Delsarte–Yudin and Cohn–Woo three-point bounds for 8 particles on the sphere S² with the Riesz repulsion 1/r⁴

N = 8 classical particles lie on the unit sphere in ℝ³, and r is the chord between two. The energy E sums 1/r⁴ over all 28 pairs, and E₀ is its minimum.

Bounds are rounded outwards (lower ones down, upper ones up). The percentages that pairs and triples leave or close come from the printed bounds.

With t = x·y = 1 − r²/2, a pair has f(t) = 1/(2 − 2t)². The zonal polynomials of S² are P₁ = t, P₂ = (3t² − 1)/2, P₃ = (5t³ − 3t)/2, P₄ = (35t⁴ − 30t² + 3)/8, … By the addition theorem, each structure factor S_k = 1 + (1/4) Σ_pairs P_k(t) is a sum of squares. For h = Σ c_k P_k,
E = 32 c₀ − 4 h(1) + Σ_pairs (f − h) + 4 Σ_(k≥1) c_k S_k,
so E₀ ≥ 32 c₀ − 4 h(1) if h ≤ f and c₁, c₂, … ≥ 0.

Where should h touch f? The uniform moments are ⟨t^j⟩ = 0, 1/3, 0, 1/5, … If S₁ to S_m vanished, a particle's 7 partners would have Σ t^j = 8⟨t^j⟩ − 1 = −1, 5/3, −1, 3/5, … up to j = m. Rule m, the Gauss or Radau quadrature for these sums, puts w partners at each root t of a polynomial. As f's derivatives are nonnegative, its Hermite interpolant there is an h ≤ f. Each has c_k ≥ 0, and proves E₀ ≥ 4 Σ w f. The last column is the rule's own 1 + Σ w P_(m+1)(t), which no real configuration can make negative. All entries are calculated from the unrounded t and w.
m | polynomial | t (w) | f(t) | lower bound | S_(m+1)
1 | 7t + 1 | −1/7 (7) | 0.1914 | 5.35 | −2.3
2 | (t + 1)(9t − 1) | −1 (1.6), 1/9 (5.4) | 0.06250, 0.3164 | 7.23 | −1.5
3 | 6t² + 3t − 1 | −0.729 (2.72), 0.229 (4.28) | 0.08366, 0.4203 | 8.109 | 0.78
At m = 4, the rule has a root outside (−1, 1). Rule 3 has S₅ = 3.5, S₆ = 0.32, S₇ = −0.38, S₈ = 1.2, S₉ = 1.1. Imposing S_k ≥ 0 up to k = 16 gives 8.155.

For an explicit h of degree 3, round the nodes to −0.7, −0.7, 0.2, 0.2 (doubled where h is tangent). Calculated unrounded and shown to 4 decimals, f's divided differences are
order 0: 0.0865, 0.0865, 0.3906, 0.3906
order 1: 0.1018, 0.3379, 0.9766
order 2: 0.2624, 0.7096
order 3: 0.4969
h = 0.0865 + 0.1018(t + 0.7) + 0.2624(t + 0.7)² + 0.4969(t + 0.7)²(t − 0.2)
= 0.2376 + 0.5735t + 0.8587t² + 0.4969t³
= 0.5238 + 0.8716 P₁ + 0.5725 P₂ + 0.1988 P₃.
Here f − h = (t + 0.7)²(t − 0.2)² f⁽⁴⁾(ξ)/24 ≥ 0, h(1) = 2.1667 and E₀ ≥ 8.09.

Could real particles follow rule 3? Call its shells A, B. The polynomials ℓ_a = Σ ℓ_ak P_k that are 1 on shell a and 0 on the others are 0.2389 − 1.0445 P₁, 0.7611 + 1.0445 P₁. Sums of their products would be uniform averages, so a pair in shell c, at t, would carry 8 Σ ℓ_ak ℓ_bk P_k(t)/n_k − ℓ_a(1)δ_bc − ℓ_b(1)δ_ac triangles with the other sides a and b, where n_k = 1, 3 counts harmonics. The table uses the unrounded t and ℓ.
ab on c | Gram determinant | count
AA on A | −1.367 | −0.052
AB on A | 0.129 | 1.769
BB on A | 0.288 | 2.514
AA on B | 0.129 | 1.122
AB on B | 0.288 | 1.595
BB on B | 0.867 | 1.689
The count is negative for AA on A. About one particle, each of its B partners would see others at azimuthal cosines −0.824 (×1.595), 0.186 (×1.689), so (from the unrounded values) their structure factors on S¹ would start 0, 0, 0.47, 1.05, 3.94, −1.15, first negative at k = 6.

For three distinct particles x, y, z let u = x·y, v = x·z, p = y·z − uv and q = (1 − u²)(1 − v²). The zonal polynomials of the azimuths about x become Q₀ = 1, Q₁ = p, Q₂ = 2p² − q, Q₃ = 4p³ − 3pq, Q₄ = 8p⁴ − 8p²q + q², Q₅ = 16p⁵ − 20p³q + 5pq², … Averaged over triples, M_k[i, j] = 6⟨u^i v^j Q_k⟩ + ⟨u^(i+j) (1 − u²)^k⟩ is positive semidefinite, by the same addition theorem, and the Gram determinant requires q ≥ p². A semidefinite program adds this up to total degree D, and interval arithmetic verifies its bound.
D | moments | nearest shells t (w) with w > 0.06, uncertified | lower bound | seconds
6 | 22 | −0.8 (1.4), −0.66 (1.2), −0.16 (0.4), 0.25 (4) | 8.176 | 0.08
8 | 40 | −0.75 (2.4), −0.4 (0.4), −0.02 (0.3), 0.24 (3.5), 0.33 (0.3) | 8.2357 | 0.3
10 | 66 | −0.78 (2.1), −0.48 (0.6), −0.11 (0.5), 0.24 (3.4), 0.36 (0.4) | 8.29205 | 0.5
12 | 101 | −0.8 (2), −0.4 (1), 0.19 (2), 0.3 (2) | 8.2985826 | 3.9

The best of 1000 numerical descents has, numerically, the point group D4d and the same distances around every particle. Its pairs lie at t = −0.795 (×8), −0.398 (×4), 0.193 (×8), 0.301 (×8), where f = 0.07756, 0.1280, 0.3838, 0.5120 (at the unrounded t). Its verified energy gives 8.2985826 ≤ E₀ ≤ 8.2985833. Pairs alone leave 1.7% of the upper bound. Triples close 14.6% of that at D = 6, 56.2% at D = 8, 95.4% at D = 10 and over 99.9% at D = 12, leaving under 10⁻⁵%.

At D = 10 the gain over pairs (uncertified) falls to 82% without q ≥ p², 94% without M₀, 42% without M₁, 39% without M₂ and 62% without M₄. It stays above 95% without any one of M₃ and M₅. At D = 12, no pair's slack can exceed the gap, so interval bounds on it show that a ground state has every r in [1.178, 1.186], [1.266, 1.276], [1.666, 1.678] or [1.893, 1.897].